Casimir bounds for Cu₄Ni₄ as a doubly bridged double cubane

Sites 1, 2, 7, 8 are Cu²⁺ (s = 1/2); sites 3, 4, 5, 6 are Ni²⁺ (s = 1). H = Σ J Sᵢ·Sⱼ over 14 bonds (model values, cm⁻¹):
J = 100 on 1–2, 7–8
J = 20 on 1–3, 1–4, 2–3, 2–4, 4–5, 5–7, 5–8, 6–7, 6–8
J = 8 on 3–6
J = −4 on 3–4, 5–6
Bound E₀, the lowest of its 1296 energies, by splitting H into solvable pieces.

Bounds are rounded outwards (lower ones down, upper ones up). Gaps, the slack and its shares come from the printed numbers.

If H is a sum of pieces, E₀ is at least the sum of their lowest eigenvalues. S(A) sums the spins on the sites A, so S(A)² = Σ s(s+1) + 2Σ Sᵢ·Sⱼ. Two such spins of sizes a and b, coupled to c (written a ⊗ b → c), have S(A)·S(B) = [c(c+1) − a(a+1) − b(b+1)]/2. Images are under the 8 symmetries generated by (7 8), (1 2) and (1 7)(2 8)(3 6)(4 5).

Minimizing each bond, E₀ ≥ −2×100×(1/2)×(1/2 + 1) − 8×20×(1/2)×(1 + 1) − 2×4×1×1 − 8×1×(1 + 1) − 20×1×(1 + 1) = −374. That would need S₁·S(2,3,4) = −0.75 − 2×1 = −2.75, below its minimum −1.75.

A star is a site with some of its neighbours. A linear program shares the couplings among stars:
  20 S₁·S(2,3,4) ≥ −20×(1/2)×(5/2 + 1) = −35; likewise S₂·S(1,3,4), S₇·S(5,6,8) and S₈·S(5,6,7)
  60 S₁·S₂ ≥ −60×(1/2)×(1/2 + 1) = −45; likewise S₇·S₈
  −4 S₃·S₄ ≥ −4×1×1 = −4; likewise S₅·S₆
  8 S₃·S₆ ≥ −8×1×(1 + 1) = −16
  20 S₄·S₅ ≥ −20×1×(1 + 1) = −40
Pairs in several pieces get their full J: 60 + 2×20 = 100 on 1–2 (and pairs equivalent by symmetry). So E₀ ≥ −4×35 − 2×45 − 2×4 − 16 − 40 = −294. Triangles and tetrahedra such as S(1,2,3,4)² gain nothing. Bicliques such as S(1,2)·S(3,4) gain nothing.

S(A)², S(B)² and S(A)·S(B) commute, so mixed pieces are solvable too, bonded or not:
  20 S(1,2)·S(3,4) + 30 S(1,2)² − 2 S(3,4)² is least at 1 ⊗ 2 → 1: 20×(−3) + 30×2 − 2×6 = −12 [2 images]
  40 S₁·S₂ ≥ −40×(1/2)×(1/2 + 1) = −30; likewise S₇·S₈
  8 S₃·S₆ ≥ −8×1×(1 + 1) = −16
  20 S₄·S₅ ≥ −20×1×(1 + 1) = −40
Pairs in several pieces get their full J: 60 + 40 = 100 on 1–2 (and pairs equivalent by symmetry). Subtract the squares' s(s+1) terms, 120×0.75 − 8×2 = 74. So E₀ ≥ −2×12 − 2×30 − 16 − 40 − 74 = −214.

Any state's mean energy bounds E₀ from above. A collinear state with 2, 3, 4, 7 down frustrates 2–3, 2–4, 5–8, 6–8 and gives −2×25 − 20 − 4×10 − 8 − 2×4 + 4×10 = −86. In a coupled state Sᵢ acts as gᵢS(A) (projection theorem), with g = 1 at first. Joining A to B adds the energy K times the product S(A)·S(B), where K = Σ J gᵢgⱼ over the bonds between them:
  S₇ with S₈, 1/2 ⊗ 1/2 → 0: product (0 − 0.75 − 0.75)/2 = −0.75, K = 100, energy −75.
  S₄ with S₅, 1 ⊗ 1 → 0: product (0 − 2 − 2)/2 = −2, K = 20, energy −40.
  S₃ with S₆, 1 ⊗ 1 → 0: product (0 − 2 − 2)/2 = −2, K = 8, energy −16.
  S₁ with S₂, 1/2 ⊗ 1/2 → 0: product (0 − 0.75 − 0.75)/2 = −0.75, K = 100, energy −75.
So E₀ ≤ −2×75 − 40 − 16 = −206, with S = 0.

method | certified E₀ | relative gap to −208.49
14 bonds | ≥ −374.00 | 79%
+ 60 stars | ≥ −294.00 | 41%
+ 10 triangles and tetrahedra | ≥ −294.00 | 41%
+ 7 bicliques | ≥ −294.00 | 41%
6 pieces as above | ≥ −214.00 | 2.6%
SDP, ⟨O†O⟩ ≥ 0 for O linear in the spins (10 moments, <0.1 s) | ≥ −254.01 | 22%
SDP, O quadratic (87 moments, <0.1 s) | ≥ −208.70 | 0.10%
collinear | ≤ −86.00 | 59%
coupled | ≤ −206.00 | 1.2%
diagonalization (blocks ≤ 76, <0.1 s) | −208.50 to −208.49 | 0

Uncertified ⟨Sᵢ·Sⱼ⟩, averaged over images, in the ground state (coupled state in brackets): −0.750 (−0.750) on 1–2, 0.000 (0.000) on 1–3, 0.000 (0.000) on 1–4, 0.551 (0.000) on 3–4, −1.932 (−2.000) on 3–6, −1.932 (−2.000) on 4–5. The last split's slack, −208.49 + 214 = 5.51, divides among its pieces by how far their means in that state (from unrounded correlations) exceed their minima:
piece | mean | minimum | share with images
20 S(1,2)·S(3,4) + 30 S(1,2)² − 2 S(3,4)² | −10.2 | −12 | 65%
20 S₄·S₅ | −38.63 | −40 | 25%
8 S₃·S₆ | −15.45 | −16 | 10%
40 S₁·S₂ | −30 | −30 | 0%

Diagonalization finds S = 0 for the ground state. It puts other total spins, led by 1, above −200.80, so at least 7.69 cm⁻¹ higher.